Order of two Bloch levels at L in a hexagonal lattice with space group P3̄1m

A particle in the infinite continuum has H = −∇² + V, with

V = −0.6 C₁ − 0.5 C₂
C₁ = cos x + cos y + cos(x − y)
C₂ = cos(2x − y − z) + cos(x − 2y + z) + cos(x + y + z)

The coordinates are the phases bᵢ·r of the cell's reciprocal basis, so ∇² = ∂x² + ∂x∂y + ∂y² + 0.5∂z², with energies in units of ħ²b₁²/2m. Reciprocal vectors G = (h, j, l) have integer entries, and |G|² = h² + hj + j² + 0.5l².

At Bloch vector k = (1/2, 0, 1/2), sector A is even under (x, y, z) → (−x, −x + y, z), and odd under (−x, −y, −z). Sector B is even under (−x, −x + y, z) and (−x, −y, −z). Bound their lowest levels, E_A and E_B, and Δ = E_B − E_A.

Bounds are rounded outwards (lower ones down, upper ones up). Percentages, and bounds on Δ for this V, come from the printed numbers.

Term by term, V ≥ v = −(0.6×3 + 0.5×3) = −3.3.

Sector A has symmetrized waves of kinetic energy 0.375, 0.875, 0.875, …, of which 14 are needed.

function | kinetic energy t | mean square
f₁ = cos(x/2) sin(z/2) | 0.375 | 1/4
f₂ = sin(x/2 − y + z/2) | 0.875 | 1/2
f₃ = sin(x/2 − y − z/2) | 0.875 | 1/2
f₄ = sin(3x/2 − y + z/2) − sin(x/2 + y − z/2) | 1.875 | 1
f₅ = sin(3x/2 − y − z/2) − sin(x/2 + y + z/2) | 1.875 | 1
f₆ = cos(3x/2) sin(z/2) | 2.375 | 1/4
f₇ = sin(3x/2 − y − 3z/2) − sin(x/2 + y + 3z/2) | 2.875 | 1
f₈ = cos(3x/2) sin(3z/2) | 3.375 | 1/4
f₉ = sin(3x/2 − 2y + z/2) + sin(x/2 − 2y + z/2) | 3.375 | 1
f₁₀ = sin(3x/2 − 2y + 3z/2) + sin(x/2 − 2y + 3z/2) | 4.375 | 1
f₁₁ = sin(5x/2 − y − z/2) − sin(3x/2 + y + z/2) | 4.875 | 1
f₁₂ = sin(5x/2 − 2y − z/2) − sin(x/2 + 2y + z/2) | 5.375 | 1
f₁₃ = sin(5x/2 − y − 3z/2) − sin(3x/2 + y + 3z/2) | 5.875 | 1
f₁₄ = sin(3x/2 − 3y + 3z/2) | 7.875 | 1/2

C₁f₁ = (1/2) f₁ + (1/2) f₂ − (1/2) f₃ + (1/4) f₄ − (1/4) f₅ + (1/2) f₆
C₂f₁ = (1/4) f₅ − (1/4) f₇ − (1/4) f₉ + (1/4) f₁₀ + (1/4) f₁₁ − (1/4) f₁₃
Vf₁ = −0.3 f₁ − 0.3 f₂ + 0.3 f₃ − 0.15 f₄ + 0.025 f₅ − 0.3 f₆ + 0.125 f₇ + 0.125 f₉ − 0.125 f₁₀ − 0.125 f₁₁ + 0.125 f₁₃
C₁f₂ = f₁ + (1/2) f₄ + (1/2) f₉
C₂f₂ = −(1/2) f₂ + f₈ + (1/2) f₁₂ + (1/2) f₁₄
Vf₂ = −0.6 f₁ + 0.25 f₂ − 0.3 f₄ − 0.5 f₈ − 0.3 f₉ − 0.25 f₁₂ − 0.25 f₁₄

So f₁ has energy θ = 0.375 − 0.3 = 0.075, and squared couplings (after normalization) w₂ = 0.3²×2 = 0.18, w₃ = 0.3²×2 = 0.18, w₄ = 0.15²×4 = 0.09, w₅ = 0.025²×4 = 0.0025, w₆ = 0.3² = 0.09, w₇ = 0.125²×4 = 0.0625, w₉ = 0.125²×4 = 0.0625, w₁₀ = 0.125²×4 = 0.0625, w₁₁ = 0.125²×4 = 0.0625 and w₁₃ = 0.125²×4 = 0.0625. Orthogonal to f₁ and f₂, H ≥ t + v ≥ 0.875 − 3.3 = −2.425. So E = −2.51 is a lower bound if the Schur complement of H − E on f₁ and f₂ is nonnegative. Each other function lowers that by at most the product of its couplings over t + v − E, which leaves 1/4 × [[a, b], [b, c]], with
a = 2.585 − 0.18/0.085 − 0.0925/1.085 − 0.09/1.585 − 0.0625/2.085 − 0.0625/2.585 − 0.0625/3.585 − 0.0625/4.085 − 0.0625/5.085 ≥ 0.226
c = 7.27 − 0.36/1.085 − 0.61/2.585 − 0.25/4.585 − 0.125/7.085 ≥ 6.63
|b| = |−0.6 − 0.18/1.085 + 0.15/2.585| ≤ 0.708
As a > 0 and ac ≥ b², E_A ≥ −2.51. From above, f₁ + u f₂ has energy (0.075 − 1.2 u + 2.25 u²)/(1 + 2 u²), and u = 0.25 gives E_A ≤ −0.07.

Sector B starts at t = 0.375, 0.875, 0.875, …, of which 14 are needed.

function | t | mean square
g₁ = cos(x/2) cos(z/2) | 0.375 | 1/4
g₂ = cos(x/2 − y + z/2) | 0.875 | 1/2
g₃ = cos(x/2 − y − z/2) | 0.875 | 1/2
g₄ = cos(3x/2 − y + z/2) + cos(x/2 + y − z/2) | 1.875 | 1
g₅ = cos(3x/2 − y − z/2) + cos(x/2 + y + z/2) | 1.875 | 1
g₆ = cos(3x/2) cos(z/2) | 2.375 | 1/4
g₇ = cos(3x/2 − y − 3z/2) + cos(x/2 + y + 3z/2) | 2.875 | 1
g₈ = cos(3x/2) cos(3z/2) | 3.375 | 1/4
g₉ = cos(3x/2 − 2y + z/2) + cos(x/2 − 2y + z/2) | 3.375 | 1
g₁₀ = cos(3x/2 − 2y + 3z/2) + cos(x/2 − 2y + 3z/2) | 4.375 | 1
g₁₁ = cos(5x/2 − y − z/2) + cos(3x/2 + y + z/2) | 4.875 | 1
g₁₂ = cos(5x/2 − 2y − z/2) + cos(x/2 + 2y + z/2) | 5.375 | 1
g₁₃ = cos(5x/2 − y − 3z/2) + cos(3x/2 + y + 3z/2) | 5.875 | 1
g₁₄ = cos(3x/2 − 3y + 3z/2) | 7.875 | 1/2

C₁g₁ = (1/2) g₁ + (1/2) g₂ + (1/2) g₃ + (1/4) g₄ + (1/4) g₅ + (1/2) g₆
C₂g₁ = (1/4) g₅ + (1/4) g₇ + (1/4) g₉ + (1/4) g₁₀ + (1/4) g₁₁ + (1/4) g₁₃
Vg₁ = −0.3 g₁ − 0.3 g₂ − 0.3 g₃ − 0.15 g₄ − 0.275 g₅ − 0.3 g₆ − 0.125 g₇ − 0.125 g₉ − 0.125 g₁₀ − 0.125 g₁₁ − 0.125 g₁₃
C₁g₂ = g₁ + (1/2) g₄ + (1/2) g₉
C₂g₂ = (1/2) g₂ + g₈ + (1/2) g₁₂ + (1/2) g₁₄
Vg₂ = −0.6 g₁ − 0.25 g₂ − 0.3 g₄ − 0.5 g₈ − 0.3 g₉ − 0.25 g₁₂ − 0.25 g₁₄

Here θ = 0.375 − 0.3 = 0.075, and w₂ = 0.3²×2 = 0.18, w₃ = 0.3²×2 = 0.18, w₄ = 0.15²×4 = 0.09, w₅ = 0.275²×4 = 0.3025, w₆ = 0.3² = 0.09, w₇ = 0.125²×4 = 0.0625, w₉ = 0.125²×4 = 0.0625, w₁₀ = 0.125²×4 = 0.0625, w₁₁ = 0.125²×4 = 0.0625 and w₁₃ = 0.125²×4 = 0.0625. Keeping g₁ and g₂, with E = −2.52 below 0.875 − 3.3:
a = 2.595 − 0.18/0.095 − 0.3925/1.095 − 0.09/1.595 − 0.0625/2.095 − 0.0625/2.595 − 0.0625/3.595 − 0.0625/4.095 − 0.0625/5.095 ≥ 0.186
c = 6.29 − 0.36/1.095 − 0.61/2.595 − 0.25/4.595 − 0.125/7.095 ≥ 5.654
|b| = |−0.6 − 0.18/1.095 − 0.15/2.595| ≤ 0.823
As a > 0 and ac ≥ b², E_B ≥ −2.52. From above, g₁ + u g₂ has energy (0.075 − 1.2 u + 1.25 u²)/(1 + 2 u²), and u = 0.38 gives E_B ≤ −0.15.

So far −2.45 ≤ Δ ≤ 2.36, which leaves the order open. Now let P project on a sector's n functions of least kinetic energy, listed above or not. Ritz's upper bound ignores the rest. Schur's lower bound keeps the couplings to them, but lowers V to −3.3 among them. Aronszajn's lowers W = V + 3.3 ≥ 0 to WP(PWP)⁻¹PW, and also bounds the second level, which Temple's inequality needs.

sector | n | Ritz (upper) | Schur | Aronszajn | Temple | (upper − best lower)/splitting | time
A | 1 | 0.08 | −2.58 | −2.45 | no bound | 663% | 6 ms
A | 3 | −0.22 | −1.93 | −1.93 | no bound | 448% | 5 ms
A | 8 | −0.30 | −1.20 | −1.03 | no bound | 191% | 5 ms
A | 19 | −0.378 | −0.436 | −0.432 | −0.606 | 14% | 6 ms
A | 47 | −0.4048 | −0.4076 | −0.4075 | −0.4275 | 0.71% | 12 ms
A | 104 | −0.406686 | −0.406743 | −0.406742 | −0.407602 | 0.015% | 33 ms
A | 232 | −0.40673244 | −0.40673270 | −0.40673270 | −0.40673978 | 6.8×10⁻⁵% | 0.1 s
B | 1 | 0.08 | −2.60 | −2.45 | no bound | 663% | 5 ms
B | 3 | −0.27 | −1.93 | −1.93 | no bound | 435% | 4 ms
B | 8 | −0.52 | −1.47 | −1.25 | no bound | 191% | 5 ms
B | 19 | −0.71 | −0.85 | −0.83 | −1.09 | 31% | 7 ms
B | 47 | −0.7831 | −0.7900 | −0.7895 | −0.8256 | 1.7% | 11 ms
B | 104 | −0.78803 | −0.78820 | −0.78820 | −0.78998 | 0.045% | 28 ms
B | 232 | −0.78817102 | −0.78817187 | −0.78817185 | −0.78818823 | 0.00022% | 0.1 s

Hence −0.38143941 ≤ Δ ≤ −0.38143832, and B is lower. Among all the levels at this k (uncertified), E_A is band 2 and E_B is band 1.

First-order perturbation theory gives Δ = 0, missing the splitting. Second order gives 0.075 − 0.36/0.5 − 0.0925/1.5 − 0.09/2 − 0.0625/2.5 − 0.0625/3 − 0.0625/4 − 0.0625/4.5 − 0.0625/5.5 ≈ −0.8384 for A, which is provably too low, by about 113% of |Δ|. For B it gives 0.075 − 0.36/0.5 − 0.3925/1.5 − 0.09/2 − 0.0625/2.5 − 0.0625/3 − 0.0625/4 − 0.0625/4.5 − 0.0625/5.5 ≈ −1.0384, which is provably too low, by about 66% of |Δ|.

By Hellmann–Feynman, ⟨C⟩ is a level's slope in that term's amplitude. The means in the converged states are uncertified.

term | mean in f₁ | in state A | in g₁ | in state B
C₁ | 1/2 | 1.66 | 1/2 | 2.14
C₂ | 0 | 0.14 | 0 | 0.88

Removing any one term leaves a proved |Δ| ≤ 0.000001.